Two-electron density-matrix bounds for NPN with P–N1 at 1.8 Å, (9e, 8o)

The model geometry is linear, with these bond lengths in Å: each P–N 1.54. From there P–N1 is set to 1.8 Å, the pieces moving rigidly. H is the Coulomb Hamiltonian of 9 electrons in the 8 natural orbitals of a ²B₁ CASSCF/cc-pVDZ solution, with 10 inner orbitals (8 a₁, 1 b₁, 1 b₂) kept full. This finite model is defined by its integrals in double precision, and its lower bounds say nothing about the continuum.

Orbitals (C2v labels; main atomic weights):
1 (b₂): π(P–N); P 3p 51%, N2 2p 29%
2 (a₁): σ(P–N1); N1 2p 42%, N2 2p 20%, P 3p 20%
3 (b₂): nonbonding π; N1 2p 59%, N2 2p 38%
4 (b₁): π(P–N); P 3p 51%, N2 2p 40%
5 (b₁): nonbonding π; N1 2p 77%, N2 2p 20%
6 (b₂): π*(P–N); P 3p 49%, N2 2p 30%
7 (b₁): π*(P–N); P 3p 49%, N2 2p 38%
8 (a₁): σ*(P–N); N1 2p 48%, P 3s 28%

The determinant Φ with occupations |22221000⟩ and unpaired spins up lies at −449.3762 hartree. E is H's lowest doublet eigenvalue, in millihartree (mEh) from there, and −E will be called the correlation energy. How closely does each positivity condition bound E, and what does it forbid?

Energy bounds are rounded outwards (lower ones down, upper ones up). The gaps and percentages that follow come from the printed numbers, and are rounded down where marked ≥.

⟨H⟩ is linear in the one- and two-electron density matrices (the moments), so its minimum under conditions that every state obeys is a lower bound, here certified in interval arithmetic. The minimizing moments are called the optimum. With annihilators a, occupations n = a†a and their total N, ⟨B†B⟩ ≥ 0 for any linear combination B of monomials aa (D), a†a† (Q) or a†a (G). For aaa (T1) or a†aa (T2), the three-electron terms cancel in ⟨B†B + BB†⟩ ≥ 0. With S_z = S = 1/2, the sum rules are ⟨X(N↑ − 5)⟩ = ⟨X(N↓ − 4)⟩ = ⟨XS₊⟩ = 0 for X = 1 or a†a. They fix 10 ↑↑, 20 ↑↓ and 6 ↓↓ electron pairs, and 3, 12 and 6 hole pairs. The 840 distinct moments fill blocks of these sizes.
operators | A₁ | A₂ | B₁ | B₂
D, Q, ΔS_z = 0 | 22 | 18 | 12 | 12
D, Q, ΔS_z = ±1 | 7 | 9 | 6 | 6
G, ΔS_z = 0 | 44 | 36 | 24 | 24
G, ΔS_z = ±1 | 22 | 18 | 12 | 12
T1, ΔS_z = ±1/2 | 50 | 54 | 60 | 60
T1, ΔS_z = ±3/2 | 12 | 18 | 13 | 13
T2, ΔS_z = ±1/2 | 166 | 162 | 204 | 204
T2, ΔS_z = ±3/2 | 50 | 54 | 60 | 60

H couples Φ by V = 107 mEh to a function with occupations |22211010⟩ that lies Δ = 394 above it, so those two alone reach about Δ/2 − √(V² + Δ²/4) = −27. Full CI (602 ²B₁ functions) gives a state Ψ with the leading weights |22221000⟩ 0.825, |22211010⟩ 0.022, |21121101⟩ 0.020, |22201020⟩ 0.018, |22021200⟩ 0.014, |12211110⟩ 0.013 and occupations 1.958, 1.919, 1.906, 1.886, 1.003, 0.131, 0.113, 0.085. Another doublet lies only about 5.7 mEh higher, so an optimum may resemble a mixture of states more than Ψ. Ψ proves E ≤ −178.50 and is numerically exact, so a lower bound's gap to that is its own slack. Among cheaper upper bounds, CISD (75 functions) gives −151, CISDT (253 functions) gives −166.3 and CISDTQ (469 functions) gives −176.72, with excitations counted by orbital occupations.

In the ladder, Pauli caps each spin orbital at one electron. An eigenvalue is the least value of a condition's mean square over B with coefficients of norm 1, and the last column has those below −10⁻⁵ of the next two conditions, at each optimum.
conditions | E ≥ | gap | gap over −E | seconds | eigenvalues
D | −6023 | 5844.5 | 3274% | 0.6 | Q −3.5, G −16
D+Pauli | −5564 | 5385.5 | 3017% | 0.6 | Q −1.0, G −6.3
DQ | −1734 | 1555.5 | 871% | 0.6 | G −2.2, T1 −0.50
DG | −234.1 | 55.6 | 31% | 0.9 | Q −0.082, T1 −0.078
DQG | −218.0 | 39.5 | 22% | 0.6 | T1 −0.037, T2 −0.051
DQG+T1 | −201.4 | 22.9 | 13% | 1.5 | T2 −0.022
DQG+T2 | −183.32 | 4.82 | 2.7% | 10 | T1 −0.0012
DQG+T1+T2 | −183.30 | 4.80 | 2.7% | 11 | –

D alone lets orbital 4 [π(P–N)] hold 2.48 electrons, and Pauli closes 7.9% of the D gap.

The D+Pauli optimum violates Q, for example on orbital 5 [nonbonding π]. For B = a†₅↑a†₅↓, B†B = (1−n₅↑)(1−n₅↓) = 1 − n₅↑ − n₅↓ + n₅↑n₅↓ has the mean 0.017 in Ψ, but −0.812 in that optimum. In all, Q closes 71% of the D+Pauli gap. Imposing this inequality alone gains next to nothing.

The DQ optimum violates G, for example on orbitals 6 [π*(P–N)] and 8 [σ*(P–N)]. For B = a†₆↓a₈↓, B†B = (1−n₆↓)n₈↓ = n₈↓ − n₆↓n₈↓ has the mean 0.032 in Ψ, but −0.384 in that optimum. In all, G closes 97% of the DQ gap. Imposing this inequality alone gives E ≥ −1732, or 0.1% of the gain from G. All of G on these 2 orbitals gives E ≥ −1727, or 0.5% of that gain.

The DG optimum violates Q, for example on orbitals 3, 5 [nonbonding π]. Take B₁ = a†₃↑a†₃↓ and B₂ = a†₅↑a†₅↓.
rounded mean of | Ψ | DG
B₁†B₁ = (1−n₃↑)(1−n₃↓) = 1 − n₃↑ − n₃↓ + n₃↑n₃↓ | 0.020 | 0.022
B₂†B₂ = (1−n₅↑)(1−n₅↓) = 1 − n₅↑ − n₅↓ + n₅↑n₅↓ | 0.017 | 0.004
B₁†B₂ = a₃↓a₃↑a†₅↑a†₅↓ = a†₅↑a†₅↓a₃↓a₃↑ | 0.000 | −0.035
In the last column the cross term's size exceeds the Cauchy–Schwarz limit √(0.022×0.004) = 0.009. For B = B₁ + B₂, ⟨B†B⟩ = 0.022 + 0.004 − 2×0.035 = −0.044, against 0.037 in Ψ. In all, Q closes 29% of the DG gap. Imposing this 2×2 block alone gives E ≥ −233.9, or 1.2% of the gain from Q. All of Q on these 2 orbitals gives E ≥ −233.9, or 1.2% of that gain.

The DQG optimum violates T1, for example on orbitals 1 [π(P–N)], 3 [nonbonding π] and 6 [π*(P–N)]. For B = a₆↓a₃↓a₁↓ (braces are anticommutators), {B†, B} = n₁↓n₃↓n₆↓ + (1−n₁↓)(1−n₃↓)(1−n₆↓) = 1 − n₁↓ − n₃↓ − n₆↓ + n₁↓n₃↓ + n₁↓n₆↓ + n₃↓n₆↓ has the mean 0.002 in Ψ, but −0.033 in that optimum. In all, T1 closes 42% of the DQG gap. Imposing this inequality alone gives E ≥ −217.2, or 4.8% of the gain from T1. All of T1 on these 3 orbitals gives E ≥ −216.1, or 11% of that gain.

The DQG optimum violates T2, for example on orbitals 5 [nonbonding π] and 6, 7 [π*(P–N)]. For B = a†₆↑a₇↓a₅↓, {B†, B} = n₅↓(1−n₆↑)n₇↓ + (1−n₅↓)n₆↑(1−n₇↓) = n₆↑ − n₅↓n₆↑ + n₅↓n₇↓ − n₆↑n₇↓ has the mean 0.042 in Ψ, but −0.017 in that optimum. In all, T2 closes 88% of the DQG gap. Imposing this inequality alone gains next to nothing. All of T2 on these 3 orbitals gains next to nothing.

The DQG+T1 optimum violates T2, for example on orbitals 2 [σ(P–N1)], 5 [nonbonding π] and 8 [σ*(P–N)]. Take B₁ = a†₅↑a₅↓a₂↓ and B₂ = a†₂↑a₈↓a₂↓.
rounded mean of | Ψ | DQG+T1
{B₁†, B₁} = n₂↓(1−n₅↑)n₅↓ + (1−n₂↓)n₅↑(1−n₅↓) = n₅↑ − n₂↓n₅↑ + n₂↓n₅↓ − n₅↑n₅↓ | 0.0488 | 0.0501
{B₂†, B₂} = (1−n₂↑)n₂↓n₈↓ + n₂↑(1−n₂↓)(1−n₈↓) | 0.0052 | 0.0028
{B₁†, B₂} = −[n₂↓ + (1−n₂↓)]a†₂↑a†₅↓a₈↓a₅↑ = −a†₂↑a†₅↓a₈↓a₅↑ | −0.0101 | −0.0152
In the last column the cross term's size exceeds the Cauchy–Schwarz limit √(0.0501×0.0028) = 0.0118. For B = B₁ + 3B₂, ⟨B†B + BB†⟩ = 0.0501 + 9×0.0028 − 6×0.0152 = −0.0159, against 0.0350 in Ψ. In all, T2 closes 79% of the DQG+T1 gap. Imposing this 2×2 block alone gains next to nothing. All of T2 on these 3 orbitals gains next to nothing.

The optima's moments, here and above, are uncertified. In this selection, n with no arrow counts both spins, and S is an orbital's spin.
rounded mean of | Ψ | DQG+T1+T2 | DQG+T1 | DQG | DQ
n₁ | 1.958 | 1.934 | 1.891 | 1.882 | 1.261
n₂ | 1.919 | 1.912 | 1.906 | 1.895 | 1.235
n₃ | 1.906 | 1.755 | 1.592 | 1.511 | 1.009
n₄ | 1.886 | 1.883 | 1.876 | 1.882 | 1.325
n₅ | 1.003 | 1.140 | 1.303 | 1.361 | 1.020
n₆ | 0.131 | 0.145 | 0.146 | 0.155 | 1.101
n₇ | 0.113 | 0.134 | 0.153 | 0.174 | 1.106
n₈ | 0.085 | 0.096 | 0.134 | 0.141 | 0.942
a†₇↑a†₇↓a₄↓a₄↑ | −0.135 | −0.132 | −0.140 | −0.157 | −0.042
a†₆↑a†₆↓a₃↓a₃↑ | −0.124 | −0.109 | −0.109 | −0.111 | 0.179
a†₈↑a†₈↓a₂↓a₂↑ | −0.120 | −0.127 | −0.138 | −0.142 | −0.052
S₃·S₆ | −0.030 | −0.031 | −0.028 | −0.025 | 0.085
S₂·S₈ | −0.026 | −0.024 | −0.026 | −0.026 | −0.136

So −183.30 ≤ E ≤ −178.50. CISD provably holds at least 151/218.0 ≥ 69.2% of the correlation energy by DQG, and 151/183.30 ≥ 82.3% by DQG+T1+T2.